A moment hierarchy for spins 1/2 on an elongated hexagonal cupola

All 30 sites have spin s = 1/2. H = Σ J Sᵢ·Sⱼ over 54 bonds:
J = 1 on the path 1–2–…–12, the path 13–14–…–24, the path 25–26–…–30, 1–12, 1–13, 1–25, 2–14, 2–25, 3–15, 3–26, 4–16, 4–26, 5–17, 5–27, 6–18, 6–27, 7–19, 7–28, 8–20, 8–28, 9–21, 9–29, 10–22, 10–29, 11–23, 11–30, 12–24, 12–30, 13–24, 25–30
It has 1.1×10⁹ states and 12 site symmetries. Enclose its ground-state energy E₀.

Bounds are rounded outwards (lower ones down, upper ones up). Gaps and percentages come from the printed bounds.

Luttinger–Tisza. As a matrix, J + diag(μ) ⪰ 0 for μ = 3.07 on {1…12}, 2.94 on {13…24} and 2.74 on {25…30}. Then H + ½Σ μSᵢ² is a sum of squares, and E₀ ≥ −½Σ μ s(s+1) = −½(12×3.07×0.75 + 12×2.94×0.75 + 6×2.74×0.75) ≥ −33.210. With s² instead, unentangled states have ⟨H⟩ ≥ −11.070.

Or split H into solvable pieces and their symmetry images, and add up the minima. S(A) sums the spins on the sites A:
  0.5 S₁·S(2,12,13,25) ≥ −0.5×(1/2)×(2 + 1) = −0.75 [12 images]
  0.5 S₂₅·S(1,2,26,30) ≥ −0.5×(1/2)×(2 + 1) = −0.75 [6 images]
  0.5 S₁₃·S(1,14,24) ≥ −0.5×(1/2)×(3/2 + 1) = −0.625 [12 images]
Pairs in several pieces get their full J: 2×0.5 = 1 on 1–2, 1–12, 1–13, 1–25, 13–14, 13–24, 25–26 (and pairs equivalent by symmetry). So E₀ ≥ −12×0.75 − 6×0.75 − 12×0.625 = −21. Luttinger–Tisza's optimum would make 0.5 S₁₃·S(1,14,24) ≈ −1.10, below its minimum.

Singlets on 1–25, 2–3, 4–26, 5–6, 7–8, 9–21, 10–29, 11–30, 12–24, 13–14, 15–16, 17–18, 19–20, 22–23, 27–28 give E₀ ≤ −15×0.75 = −11.25.

Matrix-product states of spin 0 keeping 10, 30, 100 and 300 multiplets (15 s) certify E₀ ≤ −16.761, −17.271, −17.319 and −17.320. From below, minimize ⟨H⟩ over moments that obey ⟨O†O⟩ ≥ 0 for O in a growing span of operators, and two commutator conditions that any ground state meets. Quadratics are Sᵢ·Sⱼ, Sᵢ×Sⱼ and the symmetric traceless tensors SᵢᵃSⱼᵇ. Gaps are relative to the best trial energy, −17.320:
  the identity and the 30 spins, which is Luttinger–Tisza with the best μ (45 moments, <0.1 s): E₀ ≥ −33.170, gap 92%
  + quadratics on the 54 bonds (414 moments, 0.3 s): E₀ ≥ −18.367, gap 6.0%
  + quadratics on 144 pairs within distance 2 (2162 moments, 10 s): E₀ ≥ −18.161, gap 4.9%
  + ⟨[H, Sᵢ·Sⱼ×Sₖ]⟩ = 0 on connected sites (2162 moments, 7 s): E₀ ≥ −18.151, gap 4.8%
  + ⟨[O†, [H, O]]⟩ ≥ 0 on bonds (2162 moments, 10 s): E₀ ≥ −17.942, gap 3.6%
So −0.5981 ≤ E₀/30 ≤ −0.5773. Entanglement gains at least −11.07 + 17.32 = 6.25, and the enclosure's width, 0.622, is 10% of that.

The quadratics gain 15.009 in reaching −18.161. That bound falls to −18.219 (under 1% of the gain lost) without Sᵢ·Sⱼ, falls to −18.642 (3% of the gain lost) without Sᵢ×Sⱼ and falls to −18.165 (under 1% of the gain lost) without the tensors.

Uncertified mean ⟨Sᵢ·Sⱼ⟩ in the last relaxation (trial state in brackets), for 84 of the 435 pairs:
  distance 1: −0.239 (−0.240) on 6 pairs like 1–2, −0.407 (−0.395) on 6 pairs like 1–12, −0.426 (−0.442) on 12 pairs like 1–13, −0.167 (−0.127) on 12 pairs like 1–25, −0.353 (−0.295) on 6 pairs like 13–14, −0.388 (−0.398) on 6 pairs like 13–24, −0.419 (−0.421) on 6 pairs like 25–26
  distance 2: 0.120 (0.107) on 12 pairs like 1–3
  distance 3: −0.161 (−0.085) on 6 pairs like 1–4
  distance 4: 0.148 (0.062) on 12 pairs like 1–5
The pieces' gap of 21% arises as the trial state's unrounded correlations give 0.5 S₁·S(2,12,13,25) ≈ −0.60 against −0.75, 0.5 S₂₅·S(1,2,26,30) ≈ −0.55 against −0.75 and 0.5 S₁₃·S(1,14,24) ≈ −0.57 against −0.625.

With ⟨H⟩ at most the trial energy, quadratics and commutators certify that in any ground state ⟨Sᵢ·Sⱼ⟩, averaged over the 12 pairs like 1–25, is in [−0.301, −0.033], out of [−0.75, 0.25]. Likewise S(S+1) ≤ 9.6, so the total spin is at most 2.